Weighted clusters for the spin-1/2 Heisenberg model on a bond-depleted kagome lattice, J = (0.8, 0.5, 1)

Spins 1/2 sit on an infinite kagome lattice with 1/4 of its bonds removed. Its 2D cell has twelve sites (A1 to A3, B1 to B6, C1 to C3), and C2(0,1) is C2 shifted by (0,1) cells. Each cell's 18 bonds form three symmetry classes:
class 1, J₁ = 0.8: B1–B2, B1–B6, B2–B6, B3–B4, B3–B5, B4–B5 (making triangles)
class 2, J₂ = 0.5: A1–C1, A1–C3, A2–C1, A2–C2, A3–C2(0,1), A3–C3(0,1) (making hexagons)
class 3, J₃ = 1: A1–B1, A1–B5(−1,0), A2–B2(1,−1), A2–B3, A3–B4, A3–B6 (making three-site paths)
H = Σ J Sᵢ·Sⱼ counts each bond once, with ħ = 1. Bound the ground-state energy per site, e.

Bounds are rounded outwards (lower ones down, upper ones up), and a tiny safety margin can shift even round values. Unless stated otherwise, gaps and percentages come from the printed numbers.

Let c₁, c₂, c₃ be the means of ⟨S·S⟩ over each class. Then e = 0.4 c₁ + 0.25 c₂ + 0.5 c₃. Adding angular momenta shows c₂ + 2c₃ ≥ −5/4 on a three-arm star (A1, B1, C1, B5(−1,0)) and 3c₁ ≥ −3/4 on a triangle (B1, B2, B6). Multiplying by 0.25 and 2/15 and summing gives e ≥ −0.4125.

Any state bounds e from above. These repeat a unit along the given cell vectors, perhaps with commuting or disjoint gates on top, so that interval arithmetic can evaluate them on the infinite lattice.
optimized unit | repeated by | e ≤
24 unentangled spins | (1,0) (1,−2) | −0.2262
24 spins with 36 commuting gates exp(−iθSᶻSᶻ), one a bond, in local axes | (1,0) (1,−2) | −0.3352
one 14-site and one 10-site cluster | (1,0) (1,−2) | −0.3276
one 14-site and one 10-site cluster joined by one 4-site, three 3-site and two 2-site gates | (1,0) (1,−2) | −0.3491

For Anderson's cluster bound, spread one cell's total couplings, 4.8 for c₁, 3 for c₂ and 6 for c₃, over the matching terms in a cluster, to make an operator W. Averaged over its symmetry copies, ⟨W⟩ = 12e in the ground state, so e ≥ λ/12 for its lowest eigenvalue λ. The weights can be tuned, and other terms added with weights that cancel over equivalent places, since neither changes that average. These are five of 46 clusters tried with tuned weights, each the best trade-off of bound and simplicity in its size range, except III, picked as a weaker contrast:
I, B1 with its three neighbours and two further sites: B1, B2, B6, A1, C1, B5(−1,0)
II, B1 with its three neighbours and four further sites: B1, B2, B6, A1, C1, B5(−1,0), C3, A2(−1,1)
III, a class-1 triangle with its three neighbours and three further sites: B1, B2, B6, A1, A3, A2(−1,1), C1, C3(0,1), C2(−1,1)
IV, A1 with its four neighbours and six further sites: A1, B1, B5(−1,0), C1, C3, B2, B4(−1,0), B6, B3(−1,0), A3(−1,0), A2(−1,1)
V, A1 with its four neighbours and eight further sites: A1, B1, B5(−1,0), C1, C3, B2, B4(−1,0), B6, B3(−1,0), A3, A2(−1,0), A3(−1,0), A2(−1,1)

The table has certified lower bounds on e, with the number of free weights in brackets. The gap is from a row's best bound to the best trial state's energy, relative to that energy's magnitude, 0.3491.
cluster | sites | bonds by class | equal weights | tuned weights | added pair terms | added four-site terms | gap | seconds
I | 6 | 3+1+2 | −0.4126 | −0.4038 (3) | none free | none free | 16% | <0.1
II | 8 | 3+2+3 | −0.4235 | −0.3784 (5) | −0.3745 (9) | −0.3732 (18) | 6.9% | 0.1
III | 9 | 3+3+3 | −0.4459 | none free | none free | none free | 28% | <0.1
IV | 11 | 6+2+4 | −0.4500 | −0.3747 (3) | −0.3729 (5) | −0.3718 (8) | 6.5% | 0.3
V | 13 | 6+2+6 | −0.4458 | −0.3732 (4) | −0.3700 (10) | not run | 6.0% | 1
On V, tuned weights close 75% of the gap from −0.4458 and added pair terms 3.3%. The 8 sites of II beat the 9 of III by 0.0727.

Number the sites of V from 1 to 13. Each row's terms share its weight evenly.
for | terms | equal weight | mean in a ground state of that W | tuned weight
c₁ | 2–6, 3–7 | 1.6 | −0.204 | 1.74
c₁ | 2–8, 3–9 | 1.6 | −0.204 | 1.74
c₁ | 6–8, 7–9 | 1.6 | −0.080 | 1.32
c₂ | 1–4, 1–5 | 3 | −0.442 | 3
c₃ | 1–2, 1–3 | 2 | −0.270 | 5.61
c₃ | 6–13, 7–12 | 2 | −0.676 | 0.2
c₃ | 8–10, 9–11 | 2 | −0.676 | 0.19
Equal weights let c₃ be −0.676 on 8–10 but −0.270 on the equivalent 1–2. Tuning gives these two terms the weights 0.095 and 2.8, and both means become −0.426 in a mixture of the tuned W's lowest states. For total Sᶻ = 1/2, 3/2, 5/2, 7/2, 9/2, W's lowest levels are −4.4774, −4.4774, −4.4246, −4.3438, −3.4598, and no other sector goes below the least of them. With these rounded weights, interval Cholesky factorization proves W ≥ −4.4774, so e ≥ −0.3732.

That optimum still tells apart operators that the lattice makes equivalent. Added terms equalize the sets (a), (b) and (c) in turn.
set | added terms | mean just before its turn | weight
(a) | S·S on 1–10, 1–11 | −0.076 | 0.26
(a) | S·S on 1–12, 1–13 | −0.076 | 0.25
(a) | S·S on 10–13, 11–12 | −0.216 | −0.51
(b) | S·S on 1–6, 1–7 | 0.113 | 0.6
(b) | S·S on 2–10, 3–11 | 0.126 | 0.01
(b) | S·S on 8–13, 9–12 | 0.079 | −0.61
(c) | S·S on 1–8, 1–9 | 0.111 | 0.61
(c) | S·S on 2–13, 3–12 | 0.095 | 0
(c) | S·S on 6–10, 7–11 | 0.058 | −0.61
The seven earlier weights are now 1.83, 1.83, 1.14, 3, 5.46, 0.27, 0.27. With this rounding, W ≥ −4.4408, so e ≥ −0.3701, a gain of 0.0031. With unrounded weights, the three steps bring 43%, 17% and 39% of the gain (99% in all, owing to rounding). The table's −0.3700 comes from a separate certificate, with the weights tuned to seven decimals.

The best lower bound is the table's entry for V with added pair terms, whose certificate isn't printed. So −0.3700 ≤ e ≤ −0.3491, which is 0.1229 to 0.1438 below the unentangled state's −0.2262. Diagonalizing 12 sites with periods (1,0) (0,1) gives an uncertified −0.3441, which the upper bound rules out for the infinite lattice.
uncertified mean | optimum of cluster V | best trial state | difference × coefficient in e
c₁ | −0.2105 | −0.1931 | 0.0070
c₂ | −0.2987 | −0.2680 | 0.0077
c₃ | −0.4222 | −0.4098 | 0.0062
The last column adds up to 0.0209, which is cluster V's gap.

Retuning cluster V, without added terms, at other values of J₂ gives these bounds, beside its uncertified means:
J₂ | e ≥ | c₁ | c₂ | c₃
−0.1 | −0.3307 | −0.21 | 0.11 | −0.48
0.1 | −0.3299 | −0.21 | −0.11 | −0.48
0.3 | −0.3470 | −0.21 | −0.22 | −0.46
0.7 | −0.4054 | −0.22 | −0.35 | −0.39
0.9 | −0.4419 | −0.23 | −0.38 | −0.36
1.3 | −0.5232 | −0.23 | −0.43 | −0.31
Used as a trial state at another J₂, the original ground state has energy e + (0.5 c₂)(J₂ − 0.5), which can't be below that row's bound. Since e ≤ −0.3491, J₂ = 1.3 gives c₂ ≥ (−0.5232 + 0.3491)/0.4 ≥ −0.436 and J₂ = 0.1 gives c₂ ≤ (−0.3299 + 0.3491)/(−0.2) ≤ −0.096.